Stability against breakup of a negative biexciton with hole masses 10 and 1 and electron masses 3, 1.5 and 1 in a plane

Five point charges move in a continuous plane, with H = Σ pᵢ²/2mᵢ + Σᵢ<ⱼ qᵢqⱼ/rᵢⱼ and ħ = 1. Particles 1 to 5 have charges +1, −1, −1, +1, −1 and masses 10, 3, 1.5, 1, 1. E is the bottom of the spectrum, at zero total momentum. Labels such as 12 name groups of particles. Is there a bound state, and by how much?

All bounds are rounded outwards (lower ones down, upper ones up). Percentages come from the printed numbers and, except the first trial function's, are rounded down.

By the HVZ theorem the continuum starts at the lowest breakup into two fragments. A trial energy proves binding only against lower bounds on those. A fragment with no attraction counts as 0, and a pair with attraction −g/r and ν = 1/mᵢ + 1/mⱼ has −2g²/ν. Triples are bounded below by a verified local energy (Barta) or by their pairs, and quadruples by a splitting into triples. Upper bounds come from Gaussians or from their own breakups. Rounded outwards:
12: g = 1, ν = 13/30, energy [−4.6154, −4.6153]
13: g = 1, ν = 23/30, energy [−2.6087, −2.6086]
15: g = 1, ν = 1.1, energy [−1.8182, −1.8181]
24: g = 1, ν = 4/3, energy −1.5
34: g = 1, ν = 5/3, energy −1.2
45: g = 1, ν = 2, energy −1
123: [−4.6369, −4.6201], at least 0.10% below its pair 12
124: [−4.6244, −4.6153], not shown to be below its pair 12
125: [−4.6232, −4.6153], not shown to be below its pair 12
134: [−2.6215, −2.6090], at least 0.011% below its pair 13
135: [−2.6498, −2.6369], at least 1.0% below its pair 13
145: [−1.8330, −1.8255], at least 0.40% below its pair 15
234: [−1.5887, −1.5735], at least 4.9% below its pair 24
245: [−1.5285, −1.5201], at least 1.3% below its pair 24
345: [−1.2688, −1.2592], at least 4.9% below its pair 34
1234: [−6.4761, −5.8644]
1235: [−4.6714, −4.6201]
1245: [−5.9803, −5.6239]
1345: [−4.3328, −3.7391]
2345: [−1.8727, −1.5735]

The breakups are:
fragments | their charges | energy
345 + 12 | −1, 0 | [−5.8842, −5.8745]
1234 + 5 | 0, −1 | [−6.4761, −5.8644]
125 + 34 | −1, 0 | [−5.8232, −5.8153]
1245 + 3 | 0, −1 | [−5.9803, −5.6239]
123 + 45 | −1, 0 | [−5.6369, −5.6201]
1235 + 4 | −2, +1 | [−4.6714, −4.6201]
124 + 35 | +1, −2 | [−4.6244, −4.6153]
135 + 24 | −1, 0 | [−4.1498, −4.1369]
245 + 13 | −1, 0 | [−4.1372, −4.1287]
1345 + 2 | 0, −1 | [−4.3328, −3.7391]
234 + 15 | −1, 0 | [−3.4069, −3.3916]
134 + 25 | +1, −2 | [−2.6215, −2.6090]
145 + 23 | +1, −2 | [−1.8330, −1.8255]
2345 + 1 | −2, +1 | [−1.8727, −1.5735]
235 + 14 | −3, +2 | 0
The threshold is in [−6.4761, −5.8745].

A first trial function is exp(−Σ aᵢⱼrᵢⱼ²), with a₁₂ = 8.4, a₁₃ = 0.018, a₁₅ = 0.0087, a₂₄ = 0.0060, a₃₄ = 0.56, a₄₅ = 0.0026 and the rest zero. Its kinetic energy is Σaν ≈ (8.4 × 13/30 + 0.018 × 23/30 + 0.0087 × 1.1 + 0.0060 × 4/3 + 0.56 × 5/3 + 0.0026 × 2) ≈ 4.61. Each ⟨1/r⟩ is √(2π/Ω), where Ω is the pair's resistance in a network of conductances aᵢⱼ: Ω₁₂ = 0.1190, Ω₁₃ = 38.63, Ω₁₄ = 39.31, Ω₁₅ = 90.58, Ω₂₃ = 38.70, Ω₂₄ = 39.38, Ω₂₅ = 90.68, Ω₃₄ = 1.768, Ω₃₅ = 111.7, Ω₄₅ = 111.8. The potential energy is −7.266 − 0.4033 + 0.3998 − 0.2634 + 0.4029 − 0.3994 + 0.2632 − 1.885 + 0.2372 − 0.2371 ≈ −9.15. The total, about −4.54, is 30% short of −6.4761.

Sums of such Gaussians, with every aᵢⱼ locally optimized as a random search adds terms, under a growing cap on their widths, give in ball arithmetic the upper bounds U. Margins are relative, and rounded down.
Gaussians | U | margin below −6.4761 | below −5.8745 (no proof) | seconds
1 | −4.55 | −29.8% | −22.6% | 0.07
4 | −5.66 | −12.7% | −3.66% | 0.4
12 | −5.80 | −10.5% | −1.27% | 1.1
35 | −5.8692 | −9.38% | −0.0903% | 2.3
100 | −5.9428 | −8.24% | 1.16% | 5.5
300 | −5.9575 | −8.01% | 1.41% | 27

The best U is 0.083 below the fragments' own upper bound, but two upper bounds prove nothing. Binding stays unproved until 1234 + 5 and 1245 + 3 can be shown to lie above −5.9575. A separate splitting of H into triples gives E ≥ −7.802, so the binding energy is at most 1.93.

In the last trial state (⟨1/r⟩ is rounded so as to raise the energy, and ⟨r⟩ is uncertified):
pairs | qᵢqⱼ | ⟨1/r⟩ | ⟨r⟩ | ⟨r⟩ of the pair alone
12 | −1 | 8.7903 | 0.235 | 0.217
13 | −1 | 1.6779 | 1.34 | 0.383
14 | +1 | 1.2478 | 1.40 | –
15 | −1 | 0.93925 | 2.07 | 0.550
23 | +1 | 1.3320 | 1.38 | –
24 | −1 | 1.3783 | 1.40 | 0.667
25 | +1 | 0.84645 | 2.09 | –
34 | −1 | 2.0462 | 1.04 | 0.833
35 | +1 | 0.69831 | 2.24 | –
45 | −1 | 1.2074 | 1.90 | 1.00